Casimir bounds for Ni₈ as a ring of 8 with third-neighbour bonds

All 8 sites are Ni²⁺ (s = 1). H = Σ J Sᵢ·Sⱼ over 16 bonds (model values, cm⁻¹):
J = 4 on 1–2, 1–8, 2–3, 3–4, 4–5, 5–6, 6–7, 7–8
J = −4 on 1–4, 1–6, 2–5, 2–7, 3–6, 3–8, 4–7, 5–8
Bound E₀, the lowest of its 6561 energies, by splitting H into solvable pieces.

Bounds are rounded outwards (lower ones down, upper ones up). Gaps, the slack and its shares come from the printed numbers.

If H is a sum of pieces, E₀ is at least the sum of their lowest eigenvalues. S(A) sums the spins on the sites A, so S(A)² = Σ s(s+1) + 2Σ Sᵢ·Sⱼ. Two such spins of sizes a and b, coupled to c (written a ⊗ b → c), have S(A)·S(B) = [c(c+1) − a(a+1) − b(b+1)]/2. Images are under the 16 symmetries generated by (2 8)(3 7)(4 6) and (1 2 3 4 5 6 7 8).

Minimizing each bond, E₀ ≥ −8×4×1×(1 + 1) − 8×4×1×1 = −96. That would need S₁·S(2,8) = −2×2 = −4, below its minimum −3.

A star is a site with some of its neighbours. A linear program shares the couplings among stars:
  2 S₁·S(2,8) ≥ −2×1×(2 + 1) = −6 [8 images]
  −4 S₁·S₄ ≥ −4×1×1 = −4; likewise S₁·S₆, S₂·S₅, S₂·S₇, S₃·S₆, S₃·S₈, S₄·S₇ and S₅·S₈
Pairs in several pieces get their full J: 2×2 = 4 on 1–2 (and pairs equivalent by symmetry). So E₀ ≥ −8×6 − 8×4 = −80. Bicliques such as S(1,3,5,7)·S(2,4,6,8) gain nothing.

S(A)², S(B)² and S(A)·S(B) commute, so mixed pieces are solvable too, bonded or not:
  (16/33) S(1,2)·S(3,8) + (8/11) S(1,2)² is least at 1 ⊗ 2 → 1: (16/33)×(−3) + (8/11)×2 = 0 [8 images]
  −(26/33) S(1,2)·S(4,7) + (26/33) S(1,2)² is least at 1 ⊗ 2 → 3: −(26/33)×2 + (26/33)×2 = 0 [8 images]
  −(40/33) S₁·S(4,6) + (10/33) S(4,6)² is least at 1 ⊗ 2 → 3: −(40/33)×2 + (10/33)×6 = −20/33 [8 images]
Pairs in several pieces get their full J: 52/33 + 16/11 + 2×16/33 = 4 on 1–2; 20/33 + 2×16/33 − 2×26/33 = 0 on 1–3; −2×26/33 − 2×40/33 = −4 on 1–4 (and pairs equivalent by symmetry). Subtract the squares' s(s+1) terms, (320/11)×2 = 640/11. So E₀ ≥ −8×20/33 − 640/11 = −2080/33.

Any state's mean energy bounds E₀ from above. A collinear state with 2, 4, 7 down frustrates 1–4, 1–8, 2–5, 5–6 and gives −12×4 + 4×4 = −32. In a coupled state Sᵢ acts as gᵢS(A) (projection theorem), with g = 1 at first. Joining A to B adds the energy K times the product S(A)·S(B), where K = Σ J gᵢgⱼ over the bonds between them:
  Align S(1,4) to 2: g = 1/2, inner bonds −4×1 = −4.
  Align S(2,5) to 2: g = 1/2, inner bonds −4×1 = −4.
  Align S(3,8) to 2: g = 1/2, inner bonds −4×1 = −4.
  S(3,8) with S₇, 2 ⊗ 1 → 1: product (2 − 6 − 2)/2 = −3, K = 4×(1/2) = 2, energy −6; g scales by (6 − 3)/2 = 3/2 and −1/2.
  S(1,4) with S(3,7,8), 2 ⊗ 1 → 1: product (2 − 6 − 2)/2 = −3, K = 2×4×(1/2)×(3/4) − 4×(−1/2)×(1/2) = 4, energy −12; g scales by (6 − 3)/2 = 3/2 and −1/2.
  S(1,3,4,7,8) with S₆, 1 ⊗ 1 → 2: product (6 − 2 − 2)/2 = 1, K = −4×(3/4) − 4×(−3/8) + 4×(1/4) = −0.5, energy −0.5; g scales by 1/2 and 1/2.
  S(1,3,4,6,7,8) with S(2,5), 2 ⊗ 2 → 0: product (0 − 6 − 6)/2 = −6, K = 2×4×(3/8)×(1/2) + 4×(−3/16)×(1/2) + 4×(1/2)×(1/2) − 4×(1/8)×(1/2) − 4×(−3/16)×(1/2) = 2.25, energy −13.5.
So E₀ ≤ −3×4 − 6 − 12 − 0.5 − 13.5 = −44, with S = 0.

method | certified E₀ | relative gap to −55.456
16 bonds | ≥ −96.000 | 73%
+ 88 stars | ≥ −80.000 | 44%
+ 121 bicliques | ≥ −80.000 | 44%
24 pieces as above | ≥ −63.031 | 14%
SDP, ⟨O†O⟩ ≥ 0 for O linear in the spins (4 moments, <0.1 s) | ≥ −90.510 | 63%
SDP, O quadratic (42 moments, <0.1 s) | ≥ −57.924 | 4.5%
collinear | ≤ −32.000 | 42%
coupled | ≤ −44.000 | 21%
diagonalization (blocks ≤ 280, <0.1 s) | −55.457 to −55.456 | 0

Uncertified ⟨Sᵢ·Sⱼ⟩, averaged over images, in the ground state (coupled state in brackets): −1.056 (−0.836) on 1–2, 0.677 (0.539) on 1–4. The last split's slack, −55.456 + 63.031 = 7.575, divides among its pieces by how far their means in that state (from unrounded correlations) exceed their minima:
piece | mean | minimum | share with images
−(26/33) S(1,2)·S(4,7) + (26/33) S(1,2)² | 0.477 | 0 | 50%
(16/33) S(1,2)·S(3,8) + (8/11) S(1,2)² | 0.316 | 0 | 33%
−(40/33) S₁·S(4,6) + (10/33) S(4,6)² | −0.45 | −20/33 | 16%
Rounding makes the shares total 99%.

Diagonalization finds S = 0 for the ground state. It puts other total spins, led by 1, above −53.313, so at least 2.143 cm⁻¹ higher.